Weighted clusters for the transverse-field Ising antiferromagnet on the square-octagon lattice with the short diagonals of its octagons, J = (1, 1, 1), h = 2

Spins 1/2 with Pauli matrices X, Y, Z sit on the infinite square-octagon lattice with the short diagonals of its octagons. Its 2D cell has four sites (A1 to A4), and A4(1,0) is A4 shifted by (1,0) cells. Each cell's 14 bonds form three symmetry classes:
class 1, J₁ = 1: A1–A2, A1–A4(1,0), A2–A3, A3–A4(1,0) (making squares)
class 2, J₂ = 1: A1–A3(0,−1), A2–A4 (making dimers)
class 3, J₃ = 1: A1–A2(1,0), A1–A2(0,−1), A1–A4, A1–A4(1,−1), A2–A3(−1,0), A2–A3(0,−1), A3–A4, A3–A4(1,1) (short diagonals, making separate nets)
H = Σ J ZᵢZⱼ − h Σ Xᵢ counts each bond once, with h = 2. Bound the ground-state energy per site, e.

Bounds are rounded outwards (lower ones down, upper ones up). Gaps and percentages come from the printed numbers.

Let z₁, z₂, z₃ be the means of ⟨ZZ⟩ over each class and x that of ⟨X⟩ over the sites. Then e = z₁ + 0.5 z₂ + 2z₃ − 2x. A site's X term anticommutes with its half of its bonds, of norm 3.5. Their squares add, so e ≥ −√(2² + 3.5²) ≥ −4.0312.

Any state bounds e from above. These repeat a unit along the given cell vectors, perhaps with commuting or disjoint gates on top, so that interval arithmetic can evaluate them on the infinite lattice.
optimized unit | repeated by | e ≤
four unentangled spins | (1,0) (0,1) | −2.9 + 10⁻⁶
four spins with 14 commuting gates exp(−iθSᶻSᶻ), one a bond, in local axes | (1,0) (0,1) | −2.9053
one 16-site cluster | (2,−2) (1,1) | −2.9035
one 16-site cluster joined by four 4-site gates | (2,−2) (1,1) | −2.9048

For Anderson's cluster bound, spread one cell's total couplings, 4 for z₁, 2 for z₂, 8 for z₃ and −8 for x, over the matching terms in a cluster, to make an operator W. Averaged over its symmetry copies, ⟨W⟩ = 4e in the ground state, so e ≥ λ/4 for its lowest eigenvalue λ. The weights can be tuned, and other terms added with weights that cancel over equivalent places, since neither changes that average. These are six of 50 clusters tried with tuned weights, each the best trade-off of bound and simplicity in its size range, except III, picked as a weaker contrast:
I, A1 with four of its seven neighbours: A1, A2, A4(1,0), A4, A2(1,0)
II, A1 with six of its seven neighbours: A1, A2, A4(1,0), A4, A2(1,0), A2(0,−1), A4(1,−1)
III, a square with three of its 14 neighbours: A1, A2, A3, A2(1,0), A4(1,0), A4(1,1), A4(1,−1)
IV, A1 with its seven neighbours: A1, A3(0,−1), A2, A4(1,0), A2(0,−1), A4(1,−1), A4, A2(1,0)
V, A1 with its seven neighbours and two further sites: A1, A3(0,−1), A2, A4(1,0), A1(0,1), A2(0,−1), A4(1,−1), A1(0,−1), A4, A2(1,0)
VI, a class-2 bond with its eight neighbours and two further sites: A1, A3(0,−1), A2, A2(0,−1), A4(1,0), A4(1,−1), A1(0,1), A3(0,−2), A4, A2(1,0), A4(0,−1), A2(1,−1)

The table has certified lower bounds on e, with the number of free weights in brackets. The gap is from a row's best bound to the best trial state's energy, relative to that energy's magnitude, 2.9053.
cluster | sites | bonds by class | equal weights | tuned weights | added pair terms | added three-site terms | gap | seconds
I | 5 | 2+2+2 | −3.2068 | −2.9399 (2) | none free | none free | 1.2% | <0.1
II | 7 | 2+2+4 | −3.1720 | −2.9145 (4) | −2.9131 (9) | −2.9130 (16) | 0.27% | 0.2
III | 7 | 4+1+4 | −3.1585 | −2.9299 (6) | −2.9219 (13) | −2.9209 (25) | 0.54% | 0.4
IV | 8 | 4+3+6 | −3.0684 | −2.9123 (8) | −2.9100 (19) | −2.9096 (71) | 0.15% | 2
V | 10 | 6+3+8 | −3.0699 | −2.9106 (12) | −2.9075 (42) | −2.9071 (179) | 0.062% | 45
VI | 12 | 4+5+12 | −3.1745 | −2.9091 (6) | −2.9066 (24) | not run | 0.045% | 4
On VI, tuned weights close 99% of the gap from −3.1745 and added pair terms 0.93%.

Number the sites of II from 1 to 7. Each row's terms share its weight evenly.
for | terms | equal weight | mean in a ground state of that W | tuned weight
z₁ | 1–2, 1–3 | 4 | −0.687 | 4
z₂ | 2–4, 3–5 | 2 | 0.431 | 2
z₃ | 1–4, 1–5 | 4 | −0.687 | 4.1
z₃ | 1–6, 1–7 | 4 | −0.837 | 3.9
x | 1 | −8/7 | 0.190 | −5
x | 2, 3 | −16/7 | 0.714 | −0.7
x | 4, 5 | −16/7 | 0.714 | −0.7
x | 6, 7 | −16/7 | 0.536 | −1.6
Equal weights let x be 0.190 on site 1 but 0.714 on the equivalent site 4. Tuning gives these two terms the weights −5.0 and −0.35, and both means become 0.435 in a mixture of the tuned W's lowest states. With these rounded weights, interval Cholesky factorization proves W ≥ −11.6582, so e ≥ −2.9146. The table's −2.9145 comes from a separate certificate, with the weights tuned to seven decimals.

The best lower bound is the table's entry for VI with added pair terms, whose certificate isn't printed. So −2.9066 ≤ e ≤ −2.9053. Diagonalizing 16 sites with periods (2,0) (0,2) gives an uncertified −2.9056.

Retuning cluster V, without added terms, at other values of h gives these bounds, beside its uncertified means:
h | e ≥ | z₁ | z₂ | z₃ | x
0.5 | −2.5251 | −0.99 | 0.99 | −0.99 | 0.10
1 | −2.6006 | −0.96 | 0.96 | −0.96 | 0.20
1.5 | −2.7281 | −0.91 | 0.90 | −0.91 | 0.31
2.5 | −3.1562 | −0.68 | 0.65 | −0.70 | 0.56
3 | −3.4773 | −0.48 | 0.40 | −0.52 | 0.72
4 | −4.3015 | −0.21 | 0.05 | −0.27 | 0.89
Used as a trial state at another h, the original ground state has energy e + (−x)(h − 2), which can't be below that row's bound. Since e ≤ −2.9053, h = 2.5 gives x ≤ (−3.1562 + 2.9053)/(−0.5) ≤ 0.502 and h = 1.5 gives x ≥ (−2.7281 + 2.9053)/0.5 ≥ 0.354.